Laser alignment of cyclopropenone at 300 GW/cm²

Treat cyclopropenone (SMILES O=c1cc1) as a rigid rotor with polarizabilities 6.78, 5.45 and 3.45 Å³ along its principal axes of inertia a, b and c (B3LYP/def2-SVPD), in a linearly polarized, nonresonant laser. With no angular momentum about the polarization, a state is a function of the polarization's direction n = (x, y, z) in that frame. In GHz, with L = −i n×∇ on the unit sphere, rounded rotational constants, a coupling of 0.3163 per Å³·GW/cm² and an isotropic shift dropped,

H = 32 L_x² + 7.78 L_y² + 6.26 L_z² − 316x² − 190y².

Ignoring nuclear spin, bound the ground level E, the distance δ to the lowest level that is odd under n → −n, and the alignment ⟨x²⟩. All claims are about this model, not about experiment.

Bounds, including derived ones, are rounded outwards (lower ones down, upper ones up). Percentages come from the printed numbers.

Write X = x², Y = y² and Z = z², so that X + Y + Z = 1. Since ‖(iL_x − w·yz)ψ‖² ≥ 0, L_x² ≥ w(Z − Y) − w²YZ for any real w, and cyclically for the other axes. The choices w = (−1.2, 5.5, −4.3) give

32 L_x² ≥ −38.4(Z − Y) − 46.08YZ,
7.78 L_y² ≥ 42.79(X − Z) − 235.345ZX,
6.26 L_z² ≥ −26.918(Y − X) − 115.7474XY,

so H ≥ U ≈ −246.292X − 178.518Y − 81.19Z − 46.08YZ − 235.345ZX − 115.747XY. A quadratic on a triangle is lowest at a corner, or at a stationary point of an edge or of the inside. The corners give −246.292, −178.518 and −81.190, and the stationary points −251.533 at (0.851, 0, 0.149), −251.263 at (0.793, 0.207, 0) and −251.622 at (0.825, 0.073, 0.102). Hence E ≥ −251.63, where the potential alone gives −316.

The table shows what each square is worth, with the other w's optimized again. If the w's add to zero, U is the local energy of the exponential of a quadratic form, as in Barta's method. Slack is the distance to the best upper bound below, −245.41279036, relative to the zero-point energy 70.6.

choice | bound | slack
all three free | −251.63 | 8.8%
sum zero: (−1.2, 5.5, −4.3) | −251.63 | 8.8%
without 32 L_x² | −253.00 | 11%
without 7.78 L_y² | −279.5 | 48%
without 6.26 L_z² | −266.5 | 30%

Here the third free parameter gains almost nothing over Barta's form.

From above, |x|⁴ has ⟨x²⟩ = 9/11 and energy 14.04·16/7 − 316·9/11 − 190/11, so E ≤ −243.72, too high by 2.4% of the zero-point energy. To converge, keep the spherical harmonics of one parity up to degree J (Ritz's upper bound), and among the rest replace the potential by −316. That lowers H and leaves only degree J + 2 coupled, while higher degrees lie above 6.26(J + 4)(J + 5) − 316.

J (even, odd) | E | odd level | δ | time
0, 1 | [−309, −168] | [−284, −213] | [−116, 96] | 10 ms
2, 3 | [−259, −235] | [−247.7, −242.4] | [−13, 17] | 10 ms
4, 5 | [−245.73, −244.82] | [−245.34, −245.20] | [−0.6, 0.6] | 10 ms
6, 7 | [−245.417, −245.400] | [−245.3000, −245.2984] | [0.100, 0.119] | 20 ms
8, 9 | [−245.41281, −245.41268] | [−245.2996872, −245.2996787] | [0.11299, 0.11314] | 30 ms
10, 11 | [−245.41279087, −245.41279036] | [−245.29968608, −245.29968603] | [0.113104, 0.113105] | 40 ms

This passes the three squares at J = 4. Without the laser δ would be 14.04, so it is now 0.0081 of that. E is concave in the coefficient 316 of −x², with slope −⟨x²⟩. It is at least −242.976 at 313 and −247.8544 at 319, and at most −245.4127 midway. So (−242.976 + 245.4127)/3 ≤ ⟨x²⟩ ≤ (−245.4127 + 247.8544)/3, and the a axis of cyclopropenone has 0.8122 ≤ ⟨x²⟩ ≤ 0.8139. The last Ritz state has means (0.813, 0.104, 0.083) for (X, Y, Z), uncertified.

Gaps and ratios use the printed bounds unless stated. Intermediate decimals and uncertified values are each rounded from full precision.